Slicing a valley into transverse oscillators

A particle in two dimensions has H = −∇² + V with V = x⁴/2 + (2x⁴ + 3)²y² (ħ²/2m = 1). E₀ is its lowest energy. Bound E₀ from below by solving for y at fixed x, and from above by a trial state.

Bounds are rounded outwards (lower ones down, upper ones up). Gaps and percentages come from the rounded numbers as printed.

At fixed x the y oscillator has energy at least 2x⁴ + 3. So E₀ is at least the lowest level of a particle on the line, for which now V = 5x⁴/2 + 3. Its ground state is even, so work on x > 0. For real W(x), integrating ‖ψ′ + Wψ‖² by parts gives H = A†A + U, with A = d/dx + W and U = V + W′ − W² (W(0) = 0 leaves no boundary term). As A†A ≥ 0, E₀ ≥ inf U, and a number lies under U if the difference can be written with no negative term.

With W = ax, U = 5x⁴/2 − a²x² + a + 3, and inf U is largest near a = 1.36. For W = 3x/2,
  W′ = 3/2 and W² = 9x²/4
  U = 5x⁴/2 − 9x²/4 + 9/2
  U − 199/50 = 5x⁴/2 − 9x²/4 + 13/25 = (5/2)(x² − 9/20)² + 11/800 ≥ 0
so E₀ ≥ 199/50 = 3.98.

With W = bx² + ax, U = (5/2 − b²)x⁴ − 2abx³ − a²x² + 2bx + a + 3, and inf U is largest near a = 1.28 and b = 0.559. For W = x²/2 + 13x/10,
  W′ = x + 13/10 and W² = x⁴/4 + 13x³/10 + 169x²/100
  U = 9x⁴/4 − 13x³/10 − 169x²/100 + x + 43/10
  U − 106/25 = 9x⁴/4 − 13x³/10 − 169x²/100 + x + 3/50 = (x − 3/4)²(9x²/4 + 464x/225 + 8/75) + 23x³/1800 + 149x²/4800 ≥ 0
so E₀ ≥ 106/25 = 4.24.

Upper bound, in the plane. Under ψ², let x and y be independent Gaussians with variances α and β, and means 0. The Gaussian has ⟨H⟩ = 1/(4α) + 1/(4β) + 3α²/2 + β(420α⁴ + 36α² + 9), and α = 1/5 and β = 3/20 give E₀ ≤ 5/4 + 5/3 + 3/50 + 4167/2500 = 17413/3750 < 4.65.

So 4.24 ≤ E₀ ≤ 4.65, a gap of 9.2% of the zero-point energy. Numerically (uncertified) E₀ ≈ 4.474. On the same scale the lower bounds 3.98 and 4.24 miss it by 11% and 5.2%, and the upper by 3.9%. The problem on the line has its level near 4.439, so slicing causes 15% of the best lower bound's miss.